Completing the square for LiH₈¹⁰⁺ as a centred square antiprism

Nucleus 1 (charge 3) is at (0,0,0); nuclei 2–5 (charge 1) are at height z = 1.2, 1.05 from the z axis, at azimuths 0°, 90°, 180° and 270°; nuclei 6–9 (charge 1) are at height z = −1.2, 1.05 from the z axis, at azimuths 45°, 135°, 225° and 315°. They are held fixed. An electron in ℝ³, at distances r₁, …, r₉ from them, has H = −½Δ − 3/r₁ − 1/r₂ − … − 1/r₉ in atomic units. We bound its ground energy E from below by an inequality that holds point by point.

Bounds are rounded outwards (lower ones down, upper ones up), and the proved floor on W also leaves a small margin. Gaps, and the percentages of them closed, come from the printed numbers.

For any real vector field F, ‖∇ψ + Fψ‖² ≥ 0 shows that E is at least the infimum of W = V + ½div F − ½|F|², V being H's potential. With unit vectors uᵢ pointing away from the nuclei, div uᵢ = 2/rᵢ. So F = 3u₁ + u₂ + u₃ + u₄ + u₅ + u₆ + u₇ + u₈ + u₉ cancels V exactly, but reaches |F| = 11 far away and proves only E ≥ −60.5.

The point group D₄d makes the sites within {2–9} equivalent. The distances are
site | to 1 | to 2–9
1 | – | 1.59 (×8)
2 | 1.59 | 1.48 (×2), 2.1, 2.53 (×2), 3.09 (×2)

Keep those cusps but let F = Σ fᵢuᵢ weaken with tᵢ = rᵢ/(rᵢ + 2). Then V + ½div F = Σ [(fᵢ − Zᵢ)/rᵢ + ½uᵢ·∇fᵢ], Zᵢ being the charges. Tuning the coefficients, and then searching among round ones nearby, gives
f₁ = 3 − 0.5t₁ + 4.5t₁² + 5.5t₁(t₂+t₃+t₄+t₅+t₆+t₇+t₈+t₉),
f₂ = 1 − 3.5t₂ − 6.5t₂² + 2.5t₂t₁ + t₂(t₃+t₅) − 0.5t₂t₄ − 0.5t₂(t₇+t₈),
and the others by symmetry. Far away every t is 1, so Σ fᵢ = 51 + 8×(−6) = 3 and W = −4.5. At some nearer points, in floating point, with W from the two rounded columns before it:
point | all tᵢ | all fᵢ | V + ½div F | ½F² | W
midway 2–3 | 0.41 0.27 0.27 0.45 0.45 0.55 0.58 0.60 0.58 | 12.09 −0.17 −0.17 −1.44 −1.44 −2.08 −2.30 −2.45 −2.30 | −5.699 | 3.322 | −9.021
midway 1–2 | 0.29 0.29 0.40 0.46 0.40 0.49 0.54 0.54 0.49 | 8.87 −0.31 −1.12 −1.56 −1.12 −1.80 −2.14 −2.14 −1.80 | −5.815 | 3.286 | −9.101
midway 2–4 | 0.38 0.34 0.34 0.34 0.34 0.57 0.57 0.57 0.57 | 10.96 −0.67 −0.67 −0.67 −0.67 −2.26 −2.26 −2.26 −2.26 | −6.108 | 3.634 | −9.742
midway 2–6 | 0.33 0.39 0.45 0.54 0.51 0.39 0.51 0.54 0.45 | 10.08 −0.95 −1.45 −2.13 −1.91 −0.95 −1.91 −2.13 −1.45 | −5.069 | 4.422 | −9.491
midway 2–7 | 0.17 0.44 0.41 0.47 0.48 0.41 0.44 0.48 0.47 | 6.34 −1.49 −1.28 −1.73 −1.87 −1.28 −1.49 −1.87 −1.73 | −5.144 | 4.620 | −9.764
At a nucleus W stays finite, but can depend on the direction of approach: −9.02 at 1 and −7.99 ± 1.65 at 2. The lowest value that a search finds is −9.788, at the distances 0.51, 1.7, 1.3, 1.7, 2.0, 1.4, 1.4, 1.9, 1.9 from the nuclei. Points prove nothing between them, so interval arithmetic covers space, up to symmetry, with about 300000 boxes, and proves W ≥ −9.8 in all of them and beyond. Hence E ≥ −9.8.

W is concave in the coefficients, so tuning them is a convex problem. The proved floors below come from unrounded coefficients, tuned with a penalty on their size and a margin far away to spare boxes; the last column is the optimum without those, on sample points and uncertified. If ten million boxes give no proof, the penalty is raised, and the table counts only the last try. Gaps are measured from the top of −9.539 ≤ E ≤ −9.492, which 18 Sturmian shells give in 2.2 s.
terms in fᵢ | coefficients | E ≥ | gap/(−E) | boxes | time | optimum
tᵢ | 2 | −11.4 | 20% | 2000 | 0.2 s | −11.2
up to tᵢ² | 4 | −10.15 | 6.9% | 9000 | 0.6 s | −10.13
up to tᵢ⁴ | 8 | −9.74 | 2.6% | 300000 | 1.0 s | −9.66
up to tᵢ², tᵢtⱼ | 10 | −9.596 | 1.1% | 4000000 | 38 s | −9.577
up to tᵢ³, tᵢtⱼ | 12 | −9.596 | 1.1% | 3000000 | 27 s | −9.569
up to tᵢ⁴, tᵢtⱼ, tᵢ²tⱼ, tᵢtⱼ² | 26 | −9.535 | 0.45% | 3000000 | 28 s | −9.523
Row 5's own tuning proved only −9.68, so it shows the floor of an earlier field in its family.

From the optimum −10.13, two more powers of tᵢ close 74% of the gap, and the products tᵢtⱼ instead close 87%. Leaving out one product and its symmetric partners lowers the optimum −9.577 to −9.670 for t₁t₂ (1.59 apart) and −9.595 for t₂t₄ (2.1 apart), but widens the fourth row's optimal gap by under a fifth for t₂t₃ (1.48 apart), t₂t₆ (2.53 apart) or t₂t₇ (3.09 apart).